Delsarte–Yudin bounds for 94 particles on the sphere S⁶ with the Riesz repulsion 1/√r

N = 94 classical particles lie on the unit sphere in ℝ⁷, and r is the chord between two. The energy E sums 1/√r over all 4371 pairs, and E₀ is its minimum.

Bounds are rounded outwards (lower ones down, upper ones up). Gaps come from the printed bounds, and shares of the gap are rounded so that they add up.

With t = x·y = 1 − r²/2, a pair has f(t) = 1/(2 − 2t)^(1/4). The zonal polynomials of S⁶ are P₁ = t, P₂ = (7t² − 1)/6, P₃ = (3t³ − t)/2, P₄ = (33t⁴ − 18t² + 1)/16, P₅ = (143t⁵ − 110t³ + 15t)/48, P₆ = (143t⁶ − 143t⁴ + 33t² − 1)/32, … By the addition theorem, each structure factor S_k = 1 + (1/47) Σ_pairs P_k(t) is a sum of squares. For h = Σ c_k P_k,
E = 4418 c₀ − 47 h(1) + Σ_pairs (f − h) + 47 Σ_(k≥1) c_k S_k,
so E₀ ≥ 4418 c₀ − 47 h(1) if h ≤ f and c₁, c₂, … ≥ 0.

Where should h touch f? The uniform moments are ⟨t^j⟩ = 0, 1/7, 0, 1/21, 0, 5/231, … If S₁ to S_m vanished, a particle's 93 partners would have Σ t^j = 94⟨t^j⟩ − 1 = −1, 87/7, −1, 73/21, −1, 239/231, … up to j = m. Rule m, the Gauss or Radau quadrature for these sums, puts w partners at each root t of a polynomial. As f's derivatives are nonnegative, its Hermite interpolant there is an h ≤ f. Each has c_k ≥ 0, and proves E₀ ≥ 47 Σ w f. The last column is the rule's own 1 + Σ w P_(m+1)(t), which no real configuration can make negative. All entries are calculated from the unrounded t and w.
m | polynomial | t (w) | f(t) | lower bound | S_(m+1)
1 | 93t + 1 | −0.011 (93) | 0.8387 | 3665.7 | −14
2 | (t + 1)(161t − 20) | −1 (11.17), 0.124 (81.83) | 0.7071, 0.8692 | 3714.3 | −15
3 | 301t² + 21t − 40 | −0.401 (43.44), 0.331 (49.56) | 0.7729, 0.9299 | 3744.09 | −3.6
4 | (t + 1)(180t² − 19t − 20) | −1 (2.21), −0.285 (50.7), 0.390 (40.09) | 0.7071, 0.7898, 0.9516 | 3748.61 | −2.8
5 | 177t³ + 63t² − 45t − 7 | −0.653 (12.68), −0.139 (48.23), 0.436 (32.09) | 0.7416, 0.8140, 0.9702 | 3750.429 | 0.74
At m = 6 the rule needs w = −1.5 at t = −1. Rule 5 has S₇ = 3.1, S₈ = 1.3, S₉ = −0.64, S₁₀ = 0.95, S₁₁ = 1.5.

For an explicit h of degree 5, round the nodes to −0.7, −0.7, −0.1, −0.1, 0.4, 0.4 (doubled where h is tangent). Calculated unrounded and shown to 6 decimals, f's divided differences are
order 0: 0.736428, 0.736428, 0.821097, 0.821097, 0.955443, 0.955443
order 1: 0.108298, 0.141115, 0.186613, 0.268692, 0.398101
order 2: 0.054694, 0.07583, 0.164158, 0.258818
order 3: 0.035227, 0.080298, 0.189319
order 4: 0.040973, 0.09911
order 5: 0.052852
h = 0.736428 + 0.108298(t + 0.7) + 0.054694(t + 0.7)² + 0.035227(t + 0.7)²(t + 0.1) + 0.040973(t + 0.7)²(t + 0.1)² + 0.052852(t + 0.7)²(t + 0.1)²(t − 0.4)
= 0.84086 + 0.209543t + 0.128924t² + 0.108184t³ + 0.104395t⁴ + 0.052852t⁵
= 0.864249 + 0.253613 P₁ + 0.159315 P₂ + 0.099226 P₃ + 0.050616 P₄ + 0.01774 P₅.
Here f − h = (t + 0.7)²(t + 0.1)²(t − 0.4)² f⁽⁶⁾(ξ)/720 ≥ 0, h(1) = 1.444759 and E₀ ≥ 3750.34.

Rule 5 violates S₉ ≥ 0. Linear programs go further, with h ≤ f proved in interval arithmetic.
degree | k > 5 held at S_k ≈ 0 | nearest shells t (w) with w ≥ 0.01, uncertified | lower bound | next S_k ≤ −0.002 (k ≤ 20) | seconds
9 | 9 | −0.419 (12.22), −0.098 (42.06), 0.441 (31.02) | 3750.524 | – | 0.1

The best of 220 numerical descents has, numerically, 94 inequivalent sites, with t from −0.877 to 0.592. Its verified energy gives 3750.524 ≤ E₀ ≤ 3750.979. Random positions average 3785.82, so the correlation energy (the amount that the upper bound saves) is 34.84. Relative to the correlation energy, the gap is 245% at degree 1, 105% at 2, 20% at 3, 6.8% at 4, 1.6% at 5 and 1.3% at 9.

Of the remaining gap of 0.455, Σ (f − h) supplies 61.0% (all shares are uncertified, and from unrounded values). Here the trial's pairs are assigned to the relaxed optimum's nearest shell in t:
r | partners, relaxed | partners, trial | share of gap
1.057 | 31.0 | 32.57 | 48.0%
1.482 | 42.1 | 36.36 | 8.3%
1.685 | 12.2 | 17.3 | 0.9%
1.848 | 7.70 | 6.77 | 3.8%
The S_k supply 39.0%. Forbidding P_k at degree 9 adds the last column to the relative gap. A 0 means zero within the solvers' tolerance.
k | c_k | relaxed S_k | trial S_k | share of gap | loss
1 | 0.254 | 0 | 1.1×10⁻⁹ | under 0.1% | 1200%
2 | 0.161 | 0 | 4.4×10⁻⁵ | 0.1% | 217%
3 | 0.103 | 0 | 0.00078 | 0.8% | 88%
4 | 0.0531 | 0 | 0.0067 | 3.7% | 17%
5 | 0.0197 | 0 | 0.048 | 9.7% | 4.8%
6 | 0 | 0.98 | 1.5 | 0% | 0
7 | 0 | 2.7 | 2.1 | 0% | 0
8 | 0 | 1.3 | 0.78 | 0% | 0
9 | 0.00355 | 0 | 0.67 | 24.7% | 0.27%

No slack term can exceed the gap, so a ground state has every r ≥ 0.28 (by interval bounds on the last f − h; the trial's least is 0.903) and S₁ ≤ 0.455/(47c₁) ≤ 0.039, or |Σx| ≤ 2.0.